Lattice gas on the 1/5-depleted square lattice, with V₁, V₁′, V₂′ and V₃

The infinite 1/5-depleted square lattice consists of the integer points (x, y) with x + 2y not divisible by 5, with metric R² = x² + y². Each site has an occupation n = 0 or 1, and H = Σ V nᵢnⱼ, counting each pair once, with couplings labelled by symmetry class.

class | R² | example | pairs per site
1 | 1 | (1,0) to (2,0) | 1
1′ | 1 | (0,1) to (1,1) | 1/2
2′ | 2 | (1,0) to (2,1), ends share 2 class-1 neighbours | 1/2
3 | 4 | (1,0) to (3,0), a site at its midpoint | 1

Bound the least energy per site E₀ at each density θ from 0 to 1/2, for (V₁, V₁′, V₂′, V₃) = (8, −2, 6, −3), (10, 6, −3, 3) and (10, 10, −3, 3).

With spatial averages θ = ⟨n⟩ and P = ⟨nᵢnⱼ⟩, the energy per site is E = V₁P₁ + (1/2)V₁′P₁′ + (1/2)V₂′P₂′ + V₃P₃. An inequality that holds in every state of a small cluster can be averaged over all the cluster's symmetry images. That makes it a linear constraint on these moments in any configuration, periodic or not. Below, a, b, c, … are the values on a cluster's sites, in order, and brackets give the classes of their pairs. Coexisting domains of two structures attain the chord between their points (θ, E). Kanamori's method proves a chord to be E₀ by writing E minus the chord as a sum of nonnegative terms.

For (8, −2, 6, −3), E = 8P₁ − P₁′ + 3P₂′ − 3P₃. A search of periodic cells suggests these structures, with moments (θ, P₁, P₁′, P₂′, P₃):
I: the empty lattice; (0, 0, 0, 0, 0); E = 0
II: particles only at (0,−1), (0,1), (2,1), (0,3), with periods (4,−2), (2,4) (16-site cell); (1/4, 0, 0, 0, 1/4); E = −3/4
III: particles only where x + y ≡ 0 mod 2 (8-site cell); (1/2, 0, 0, 1/2, 1/2); E = 0

On the straight row a (1,0), b (2,0), c (3,0) [ab in class 1; bc in 1′; ac in 3], the integer N = a+b−c has ⟨N⟩ = θ and ⟨N²⟩ = 3θ + 2P₁ − 2P₁′ − 2P₃, so N(N−1) ≥ 0 gives L₁ = θ + P₁ − P₁′ − P₃ ≥ 0.
Chord I–II is exact, as E + 3θ = 3L₁ + 5P₁ + 2P₁′ + 3P₂′ ≥ 0.
On (1,0), (3,0) [in class 3], L₂ = ⟨b(1−a)⟩ = θ − P₃ ≥ 0.
On the square a (1,0), b (2,0), c (1,1), d (2,1) [ab, ac, bd, cd in 1; ad, bc in 2′], N = a+b+c+d has ⟨N⟩ = 4θ and ⟨N²⟩ = 4θ + 8P₁ + 4P₂′, so (N−1)(N−2) ≥ 0 gives L₃ = 1 − 4θ + 4P₁ + 2P₂′ ≥ 0.
Chord II–III is exact, as E − (3θ − 3/2) = 2L₁ + L₂ + (3/2)L₃ + P₁′ ≥ 0.

So at chemical potential μ the ground state has θ = 1/4 for −3 < μ < 3. A linear program at fixed θ also bounds E₀, starting from the range that the one-site moment leaves each term alone (Fréchet's inequalities). The table gives its bound at the θ of II and III as larger clusters are admitted, and the worst gap there, relative to the 7/4 by which III beats a random arrangement with the same θ, which has E = 7/4.

θ | 1/4 | 1/2 | gap
each term alone (Fréchet) | −1 | −2 | 114%
plus L on ≤ 3 sites | −3/4 | −3/2 | 86%
plus L on ≤ 4 sites | −3/4 | 0 | 0

For (10, 6, −3, 3), E = 10P₁ + 3P₁′ − (3/2)P₂′ + 3P₃. The candidates are:
I: θ = 0, E = 0
IV: particles only where 3x + y ≡ 1, 9 mod 10 (8-site cell); (1/4, 0, 0, 1/4, 0); E = −3/8
V: particles only at (1,−1), (−1,0), (3,0), (0,1), (2,2), (0,3), with periods (4,−2), (2,4) (16-site cell); (3/8, 0, 0, 3/8, 1/8); E = −3/16
VI: particles only where 2x − y ≡ 2, 3 mod 5 (4-site cell); (1/2, 0, 1/2, 1/2, 0); E = 3/4

On (1,0), (2,1) [in class 2′], L₄ = ⟨b(1−a)⟩ = θ − P₂′ ≥ 0.
Chord I–IV is exact, as E + (3/2)θ = (3/2)L₄ + 10P₁ + 3P₁′ + 3P₃ ≥ 0.
On a (1,−2), b (0,−1), c (1,−1), d (1,0), e (−1,1), f (0,1), g (1,1), k (2,1), add these lines, whose means follow the arrows:
  b − (c + f + g) → −2θ
  bc + ef + gk → 3P₁
  cd + fg → 2P₁′
  −(ab + dk) → −2P₂′
  ad + cg + eg + fk → 4P₃
  cf − be → 0, in a further class 4, with R² = 5
Over 2⁸ states the least sum is −1, so L₅ = 1 − 2θ + 3P₁ + 2P₁′ − 2P₂′ + 4P₃ ≥ 0.
Chord IV–V is exact, as E − ((3/2)θ − 3/4) = (3/4)L₅ + (31/4)P₁ + (3/2)P₁′ ≥ 0.
On the sites of L₁, (a+b+c−1)(a+b+c−2) ≥ 0 gives L₆ = 1 − 3θ + P₁ + P₁′ + P₃ ≥ 0.
Chord V–VI is exact, as E − ((15/2)θ − 3) = (3/2)L₄ + 3L₆ + 7P₁ ≥ 0.
So θ = 1/4 for −3/2 < μ < 3/2 and θ = 3/8 for 3/2 < μ < 15/2. At θ = 1/2 the linear program's bound, with Fréchet's inequalities always kept, drops from 3/4 to 0 without L₆. No other single L matters there.

For (10, 10, −3, 3), E = 10P₁ + 5P₁′ − (3/2)P₂′ + 3P₃. The candidates are:
I: θ = 0, E = 0
IV: θ = 1/4, E = −3/8
V: θ = 3/8, E = −3/16
III: θ = 1/2, E = 3/4

Chord I–IV is exact, as E + (3/2)θ = (3/2)L₄ + 10P₁ + 5P₁′ + 3P₃ ≥ 0.
Chord IV–V is exact, as E − ((3/2)θ − 3/4) = (3/4)L₅ + (31/4)P₁ + (7/2)P₁′ ≥ 0.
Chord V–III is exact, as E − ((15/2)θ − 3) = (3/2)L₄ + 3L₆ + 7P₁ + 2P₁′ ≥ 0.
So θ = 1/4 for −3/2 < μ < 3/2 and θ = 3/8 for 3/2 < μ < 15/2. At θ = 1/2 the linear program's bound drops from 3/4 to 0 without L₆. No other single L matters there.

The searches whose results were kept took 0.06 s, with candidate clusters and inequalities already listed.